Ground-state bootstrap of a pair of double wells

On the whole of ℝ², with ħ = 1, H = ½(p_x² + p_y²) + V and
  V = −2(x² + y²) + 0.5(x⁴ + y⁴) + 0.25(x − y)⁴.
Bound the ground energy E₀ on both sides.

Bounds, including derived ones, are rounded outwards (lower ones down, upper ones up). Widths, growth factors and percentages come from the printed numbers, and keep two significant digits.

Expanded, V = 0.75x⁴ − x³y + 1.5x²y² − xy³ + 0.75y⁴ − 2x² − 2y². The ground state is invariant under (x, y) → (−x, −y) and (x, y) → (y, x). The partial derivatives of V are
  V_x = 3x³ − 3x²y + 3xy² − y³ − 4x
  V_y = −x³ + 3x²y − 3xy² + 3y³ − 4y
Stationarity, ⟨[H, O]⟩ = 0, gives
  O = xp_x: ⟨p_x²⟩ = 3⟨x⁴⟩ − 3⟨x³y⟩ + 3⟨x²y²⟩ − ⟨xy³⟩ − 4⟨x²⟩
So E₀ = ⟨ε⟩, with ε = 2.25x⁴ − 3x³y + 4.5x²y² − 3xy³ + 2.25y⁴ − 4x² − 4y².

Every state has ⟨O†O⟩ ≥ 0, and the ground state also has ⟨O†[H, O]⟩ ≥ 0, as O cannot lower its energy. For O = ∂_x + W, with a polynomial W, these are ⟨P⟩ ≥ 0 and ⟨N⟩ ≥ 0, where
  P = xV_x + W² − W_x, N = ½V_xx − 2WV_x + 0.5|∇W|², and likewise in the other variables.

From below:
  O = ∂_x + 1.2x − y: P₁ = 3x⁴ − 3x³y + 3x²y² − xy³ − 2.56x² − 2.4xy + y² − 1.2
  O = ∂_y − x + 1.2y: P₂ = −x³y + 3x²y² − 3xy³ + 3y⁴ + x² − 2.4xy − 2.56y² − 1.2
  ε − 0.5P₁ − 0.5P₂ = 0.75x⁴ − x³y + 1.5x²y² − xy³ + 0.75y⁴ − 3.22x² + 2.4xy − 3.22y² + 1.2
This equals −2.93 + vᵀGv, where the positive pivots of G's Gaussian elimination show that it is a sum of squares:
  v = (y², xy, x², 1), G = [0.75, −0.5, 0.55, −1.61; −0.5, 0.4, −0.5, 1.2; 0.55, −0.5, 0.75, −1.61; −1.61, 1.2, −1.61, 4.13], pivots ≈ 0.75, 0.067, 0.080, 0.046
Hence E₀ ≥ −2.93.

From above:
  O = ∂_x + 2.3x − 0.1y: N₃ = −13.8x⁴ + 14.4x³y − 14.4x²y² + 5.2xy³ − 0.2y⁴ + 22.9x² − 3.8xy + 1.5y² + 0.65
  O = ∂_y − 0.1x + 2.3y: N₄ = −0.2x⁴ + 5.2x³y − 14.4x²y² + 14.4xy³ − 13.8y⁴ + 1.5x² − 3.8xy + 22.9y² + 0.65
  −ε − 0.2N₃ − 0.2N₄ = 0.55x⁴ − 0.92x³y + 1.26x²y² − 0.92xy³ + 0.55y⁴ − 0.88x² + 1.52xy − 0.88y² − 0.26
This equals −1 + vᵀGv:
  v = (y², xy, x², 1), G = [0.55, −0.46, 0.1, −0.44; −0.46, 1.06, −0.46, 0.76; 0.1, −0.46, 0.55, −0.44; −0.44, 0.76, −0.44, 0.74], pivots ≈ 0.55, 0.68, 0.32, 0.098
Hence E₀ ≤ 1.

Give weight 1 to x and y and weight 2 to each momentum. Both conditions, for all O up to a total weight, and stationarity, for products of two such O, form a semidefinite program in the moments. Its least and greatest ⟨H⟩ bound E₀, and its duals are checked exactly. The width between the bounds is relative to the zero-point energy, E₀ − min V ≈ 2.62.

constraints | free moments | lower | upper | width | seconds
⟨V⟩ with position moments only | 5 | −4.0001 | none | — | 0.03
weight 2, without ⟨O†[H, O]⟩ ≥ 0 | 5 | −2.86 | none | — | 0.03
weight 2 (8 operators) | 5 | −2.86 | 0.09 | 1.1 | 0.06
weight 3 (16 operators) | 10 | −1.52 | −0.40 | 0.43 | 0.09
weight 4 (30 operators) | 16 | −1.388 | −1.18 | 0.079 | 0.1
weight 5 (50 operators) | 25 | −1.37754 | −1.350 | 0.011 | 0.3
weight 6 (80 operators) | 35 | −1.3770682 | −1.366 | 0.0042 | 1
weight 7 (120 operators) | 49 | −1.37706034 | −1.3770571 | 1.2×10⁻⁶ | 3
weight 8 (175 operators) | 64 | −1.37706033 | −1.37706032 | 3.8×10⁻⁹ | 12

Trial states give E₀ ≤ −1.333 (Hartree product) and E₀ ≤ −1.37706031 (44 oscillator states a variable). The bootstrap's upper bound passes the first at weight 5.

With constraints left out at weight 6, each bound's distance from the opposite end of the best interval, [−1.37706033, −1.37706032], grows by the factor in brackets:

restriction | lower | upper
no product of two momenta | −1.37796 (×110) | −1.314 (×5.7)
no O above weight 2 mixes variables | −1.434 (×7200) | −0.92 (×41)
⟨O†O⟩ only without momenta | −1.377094 (×4.3) | −1.357 (×1.8)
⟨O†[H, O]⟩ ≥ 0 only to weight 5, stationarity kept | −1.37754 (×61) | −1.350 (×2.4)
⟨O†O⟩ only to weight 5 | −1.377091 (×3.9) | −1.357 (×1.8)

The same constraints bound other means. The further columns are uncertified.

mean of | certified at weight 6 | a loose optimum at weight 2, without ⟨O†[H, O]⟩ ≥ 0 | Hartree product state
x² | [1.539, 1.563] | 1.87 | 1.61
xy | [1.336, 1.363] | 1.65 | 1.40
x⁴ | [3.523, 3.593] | 3.64 | 3.70
p_x² | [1.134, 1.173] | 0.59 | 1.25

The variance of x is at least 1.539, so the dipole sum rule makes its polarizability at least 4 × 1.539² ≥ 9.474. A Gaussian with variances 0.19 and 0.19, centred at (1.2, 1.2), gives E₀ ≤ −1.272, above the best upper bound by 4.0% of the zero-point energy. The harmonic approximation min V + ½Σω, with min V ≈ −4 and ω ≈ 2.83, 2.83, gives −1.17, which is provably too high.